Three-spin clusters in a Heisenberg magnet on a graph of seven sites and eight bonds

Site i has spin sᵢ and spin vector Sᵢ (ħ = 1). Enclose the lowest eigenvalue E₀ of
  (a) H = S₁·S₂ + 5S₁·S₃ + 5S₁·S₄ + 2S₂·S₅ + 2S₃·S₅ + S₄·S₅ + 2S₅·S₆ + 2S₆·S₇, with all spins 1/2
  (b) H = S₁·S₂ + S₁·S₃ + S₁·S₄ + S₂·S₅ + S₃·S₅ + S₄·S₅ + S₅·S₆ + S₆·S₇, with all spins 1/2
  (c) H = 2S₁·S₂ + 2S₁·S₃ + 2S₁·S₄ + 3S₂·S₅ + 3S₃·S₅ + 3S₄·S₅ + 3S₅·S₆ + 3S₆·S₇, with all spins 1/2

Bounds are rounded outwards (lower ones down, upper ones up). Percentages come from the rounded numbers as printed.

(a) Giving each term its own lowest eigenvalue, E₀ ≥ −15. On the doublets of three spins ½, the swaps 2Sᵢ·Sⱼ + ½ act as reflections in mirrors 60° apart. So a cluster with couplings u, v, w has the levels −(u + v + w)/4 ± R/2, with R² = u² + v² + w² − uv − uw − vw, and a quartet at (u + v + w)/4. Split H into these parts:
  S₁·S₂ + S₁·S₄ has R² = 1 + 1 − 1 = 1, minimum −1
  4S₁·S₃ + 4S₁·S₄ has R² = 16 + 16 − 16 = 16, minimum −4
  S₁·S₃ + S₃·S₅ has R² = 1, minimum −1
  S₂·S₅ + S₃·S₅ has R² = 1, minimum −1
  S₂·S₅ + S₄·S₅ has R² = 1, minimum −1
  2S₅·S₆ + 2S₆·S₇ has R² = 4 + 4 − 4 = 4, minimum −2
The shared terms add up: 1 + 4 = 5 for S₁·S₄; 4 + 1 = 5 for S₁·S₃; 1 + 1 = 2 for S₃·S₅, S₂·S₅. So E₀ ≥ −10.

For an upper bound, take 2a + 2b − c, where a = (1,3)(2,5)(6,7), b = (1,4)(3,5)(6,7), c = (1,2)(3,4)(6,7) are products of singlets (↑↓ − ↓↑)/√2, with the free spin up. Between two of them, Sᵢ·Sⱼ is −3/4 or 3/4 times the overlap if their bonds link i to j in an odd or even number of steps, and otherwise 0. So
  ⟨a|H|a⟩ = (3/4)(−5 − 2 − 2) = −27/4
  ⟨a|b⟩ = 1/4, ⟨a|H|b⟩ = (3/16)(−1 − 5 − 5 − 2 − 2 − 1 − 2) = −27/8
  ⟨a|c⟩ = 1/4, ⟨a|H|c⟩ = (3/16)(−1 − 5 + 5 − 2 − 2 + 1 − 2) = −9/8
  ⟨b|H|b⟩ = (3/4)(−5 − 2 − 2) = −27/4
  ⟨b|c⟩ = 1/4, ⟨b|H|c⟩ = (3/16)(−1 + 5 − 5 + 2 − 2 + 1 − 2) = −3/8
  ⟨c|H|c⟩ = (3/4)(−1 − 2) = −9/4
and ⟨H⟩ = [4·(−27/4) + 8·(−27/8) − 4·(−9/8) + 4·(−27/4) − 4·(−3/8) − 9/4]/[4 + 8·(1/4) − 4·(1/4) + 4 − 4·(1/4) + 1] = −103/12 ≤ −8.5833.

Hence −10 ≤ E₀ ≤ −8.5833, a gap of 17% of the trial energy's depth below the spectrum's mean (at 0). Numerically (uncertified) E₀ ≈ −8.8919, so the lower bound has 78% of the slack.

(b) Term by term, E₀ ≥ −6. Split H into these parts:
  S₁·S₂ + S₁·S₄ has R² = 1, minimum −1
  S₁·S₃ + S₃·S₅ has R² = 1, minimum −1
  S₂·S₅ + S₄·S₅ has R² = 1, minimum −1
  S₅·S₆ + S₆·S₇ has R² = 1, minimum −1
So E₀ ≥ −4.

For an upper bound, take the state with
  S₁ + S₅ (spin 1) and S₂ + S₃ + S₄ (spin 3/2) coupled to spin 1/2 up, with scalar product −5/2 and ⟨S₁ᶻ⟩ = ⟨S₅ᶻ⟩ = −1/6, ⟨S₂ᶻ⟩ = ⟨S₃ᶻ⟩ = ⟨S₄ᶻ⟩ = 5/18
  the singlet S₆·S₇ = −3/4
In a group of sites at its largest spin p, Sᵢ acts as sᵢ/p times the group's spin, and an inner bond gives sᵢsⱼ. The moments follow from a rule: if spins p and q are coupled to total spin S with Sᶻ = S, the first has the mean z component [S(S+1) + p(p+1) − q(q+1)]/(2S + 2). A bond between separate factors of the state gives ⟨Sᵢᶻ⟩⟨Sⱼᶻ⟩. This gives ⟨H⟩ = −5/12 − 5/12 − 5/12 − 5/12 − 5/12 − 5/12 − 3/4 = −13/4 = −3.25.

Hence −4 ≤ E₀ ≤ −3.25, a gap of 23% of the trial energy's depth below the spectrum's mean (at 0). Numerically E₀ ≈ −3.3441, so the lower bound has 87% of the slack.

(c) Term by term, E₀ ≥ −63/4. Split H into these parts:
  2S₁·S₂ + 2S₁·S₄ has R² = 4 + 4 − 4 = 4, minimum −2
  2S₁·S₃ + 2S₃·S₅ has R² = 4, minimum −2
  (1/2)S₂·S₅ + (1/2)S₃·S₅ has R² = 1/4 + 1/4 − 1/4 = 1/4, minimum −1/2
  (5/2)S₂·S₅ + (5/2)S₄·S₅ has R² = 25/4 + 25/4 − 25/4 = 25/4, minimum −5/2
  (1/2)S₃·S₅ + (1/2)S₄·S₅ has R² = 1/4, minimum −1/2
  3S₅·S₆ + 3S₆·S₇ has R² = 9 + 9 − 9 = 9, minimum −3
Here 2 + 1/2 + 1/2 = 3 for S₃·S₅; 1/2 + 5/2 = 3 for S₂·S₅; 5/2 + 1/2 = 3 for S₄·S₅. So E₀ ≥ −21/2 = −10.5.

For an upper bound, take 3a + 3b + 3c − d, where a = (1,2)(3,5)(6,7), b = (1,3)(4,5)(6,7), c = (1,4)(2,5)(6,7), d = (1,2)(3,7)(5,6). Between two of them, Sᵢ·Sⱼ is −3/4 or 3/4 times the overlap if their bonds link i to j in an odd or even number of steps, and otherwise 0. So
  ⟨a|H|a⟩ = (3/4)(−2 − 3 − 3) = −6
  ⟨a|b⟩ = 1/4, ⟨a|H|b⟩ = (3/16)(−2 − 2 − 2 − 3 − 3 − 3 − 3) = −27/8
  ⟨a|c⟩ = 1/4, ⟨a|H|c⟩ = (3/16)(−2 − 2 − 2 − 3 − 3 − 3 − 3) = −27/8
  ⟨a|d⟩ = −1/2, ⟨a|H|d⟩ = (−3/8)(−2 − 3 − 3 − 3) = 33/8
  ⟨b|H|b⟩ = (3/4)(−2 − 3 − 3) = −6
  ⟨b|c⟩ = 1/4, ⟨b|H|c⟩ = (3/16)(−2 − 2 − 2 − 3 − 3 − 3 − 3) = −27/8
  ⟨b|d⟩ = −1/8, ⟨b|H|d⟩ = (−3/32)(−2 − 2 − 2 − 3 − 3 − 3 − 3 − 3) = 63/32
  ⟨c|H|c⟩ = (3/4)(−2 − 3 − 3) = −6
  ⟨c|d⟩ = −1/8, ⟨c|H|d⟩ = (−3/32)(−2 − 2 − 2 − 3 − 3 − 3 − 3 − 3) = 63/32
  ⟨d|H|d⟩ = (3/4)(−2 − 3) = −15/4
and ⟨H⟩ = [9·(−6) + 18·(−27/8) + 18·(−27/8) − 6·(33/8) + 9·(−6) + 18·(−27/8) − 6·(63/32) + 9·(−6) − 6·(63/32) − 15/4]/[9 + 18·(1/4) + 18·(1/4) − 6·(−1/2) + 9 + 18·(1/4) − 6·(−1/8) + 9 − 6·(−1/8) + 1] = −3171/368 ≤ −8.6168.

Hence −10.5 ≤ E₀ ≤ −8.6168, a gap of 22% of the trial energy's depth below the spectrum's mean (at 0). Numerically E₀ ≈ −8.7839, so the lower bound has 91% of the slack.